The Hartree–Fock weight in BeO⁻, from energy moments

BeO⁻ has a bond of 1.36 Å, with z pointing from Be to O. Ĥ is the Coulomb Hamiltonian of 9 electrons (4 more are frozen) in 8 orbitals: 3σ² 4σ² 1π⁴ 5σ¹ of Hartree–Fock (ROHF) in aug-cc-pVDZ, and the 3 virtual combinations closest to the ANO-RCC-MB space. Its rounded integrals define a finite-basis problem, not the continuum one. Energies are in mEh, with totals counted from E(ROHF) = −89.497 Eh. The spin-averaged Fock levels are 3σ −923 (81% on O), 4σ −236 (96% on O), 1π −160 (83% on O), 5σ 78 (99% on Be), 2π 451 (83% on Be) and 6σ 734 (78% on Be). Percentages are uncertified weights of orbitals on atoms and, below, of vectors in excitations i → a of the ROHF determinant (only the largest are listed).

ψ is the lowest of 616 ²A₁ states (in C₂v), with energy E₀. Bound w = |⟨Φ|ψ⟩|², for the ROHF determinant Φ, from its Lanczos coefficients a_k (diagonal) and b_k, which encode its energy moments, and a sharp floor under the second level. Bounds are rounded outwards. Widths are taken from the printed bounds; other table entries, intermediate steps and diagnostics use unrounded values.

As exceptions, (V/D)², the share of the variance and the share of the slack come from the printed numbers.

The second ²A₁ level (81% 4σ → 5σ), rounded down, is β = 102. A verified Cholesky factorization of Ĥ − β plus a rank-one term proves that only ψ lies below it (this step needs the whole matrix, and is not timed below). So w is Φ's whole weight below 102. These are the heaviest excitations in ψ, each with the norm V and mean energy D of its part of ĤΦ, and the first-order weight (V/D)² (all uncertified):
excitation | coupling V | energy D | (V/D)² | weight in ψ
1π² → 2π² | 186 | 1106 | 0.028 | 0.034
1π → 2π | 19 | 264 | 0.0052 | 0.015
3σ 1π → 2π 6σ | 152 | 2017 | 0.0057 | 0.0050
4σ 1π → 2π 6σ | 89 | 1268 | 0.0049 | 0.0042
4σ 1π → 5σ 2π | 34 | 1059 | 0.0010 | 0.0023

Their V² make up 81% of the variance, b₁² = 287.51². With a₁ = 0, Cantelli's inequality gives w ≥ 102²/(102² + 287.51²) ≈ 0.111. Next, a₂ = 1714.79, so the Ritz values are 857.395 ∓ √(857.395² + 287.51²) = −46.92 and 1761.71. As E₀ is below the first, averaging (Ĥ − 1761.71)² in Φ gives w ≤ (287.51² + 1761.71²)/1808.63² ≈ 0.975 (Gauss). For the other side, the pivots of the Lanczos matrix minus β start from d₁ = −102, with d₂ = 1714.79 − 102 + 287.51²/102 = 2423.2. Closing the chain with a* = β + b₂²/d₂ = 102 + 982.64²/2423.2 = 500.5 makes β an eigenvalue, with the levels −177.1, 102 and 2290.4 (Gauss–Radau) and the lowest eigenvector (1, −0.6159, 0.8933). No spectrum with these moments has less weight below β (Chebyshev–Markov–Stieltjes), so w ≥ 1/(1 + 0.6159² + 0.8933²) ≈ 0.459.

Repeating this for 10 steps (3 ms to find a_k and b_k), the lowest levels also enclose E₀ (Lehmann, Ritz). The last column uses the uncertified w = 0.92934:
k | a_k | b_k | d_k | a* | E₀ ≥ | E₀ ≤ | w ≥ | w ≤ | width/(1 − w)
1 | 0 | 288 | −102 | −708 | −810.4 | 0 | 0.111 | 1 | 13
2 | 1715 | 983 | 2423 | 500 | −177.1 | −46.9 | 0.459 | 0.975 | 7.3
3 | 2971 | 1659 | 2470 | 1216 | −99.8 | −56.8 | 0.697 | 0.959 | 3.7
4 | 3867 | 1973 | 2651 | 1571 | −78.3 | −60.7 | 0.815 | 0.949 | 1.9
5 | 4386 | 2219 | 2815 | 1850 | −70.5 | −62.4 | 0.871 | 0.943 | 1.0
6 | 4757 | 2635 | 2906 | 2490 | −67.6 | −63.2 | 0.896 | 0.939 | 0.61
7 | 5621 | 2637 | 3130 | 2323 | −66.1 | −63.7 | 0.910 | 0.937 | 0.38
8 | 4556 | 2062 | 2233 | 2006 | −65.5 | −64.1 | 0.917 | 0.934 | 0.24
9 | 4534 | 2196 | 2528 | 2010 | −65.03 | −64.33 | 0.9221 | 0.9317 | 0.14
10 | 4996 | 2319 | 2986 | 1904 | −64.79 | −64.42 | 0.9253 | 0.9308 | 0.078

At k = 3, 89% of the slack is in the lower bound, whose spectrum puts 0.28 at 102. The true second level has 0.00047, and the heaviest excited levels have 0.013 at 210 (91% 1π → 2π), 0.011 at 372 (67% 1π → 2π) and 0.0080 at 768 (31% 1π² → 2π²), uncertified. Lowering β to 19 or −31 would leave w ≥ 0.363 or 0.048. Knowing E₀ = −64.54 would give Eckart's w ≥ 102/166.54 ≈ 0.612, and Gordon's w ≤ 1/(1 + (64.54/287.51)²) ≈ 0.953, and then [0.854, 0.941] at k = 2, [0.900, 0.936] at k = 3 and [0.916, 0.933] at k = 4.

Varying Be–O, with new orbitals each time:
Be–O | b₁ | a₂ | b₂ | β | w ≥ (Cantelli) | w at k = 2 | w later | heaviest excitation
1.20 Å | 290 | 1800 | 977 | 120 | 0.146 | [0.531, 0.976] | [0.9399, 0.9448] at k = 9 | 3.2% 1π² → 2π²
1.36 Å | 288 | 1715 | 983 | 102 | 0.111 | [0.459, 0.975] | [0.9271, 0.9303] at k = 11 | 3.4% 1π² → 2π²
1.60 Å | 281 | 1545 | 959 | 61 | 0.044 | [0.293, 0.970] | [0.8985, 0.9014] at k = 13 | 3.3% 1π² → 2π²
1.80 Å | 272 | 1369 | 921 | 22 | 0.006 | [0.135, 0.965] | [0.8617, 0.8658] at k = 14 | 3.6% 1π → 2π

So w falls at each step from 1.20 Å to 1.80 Å.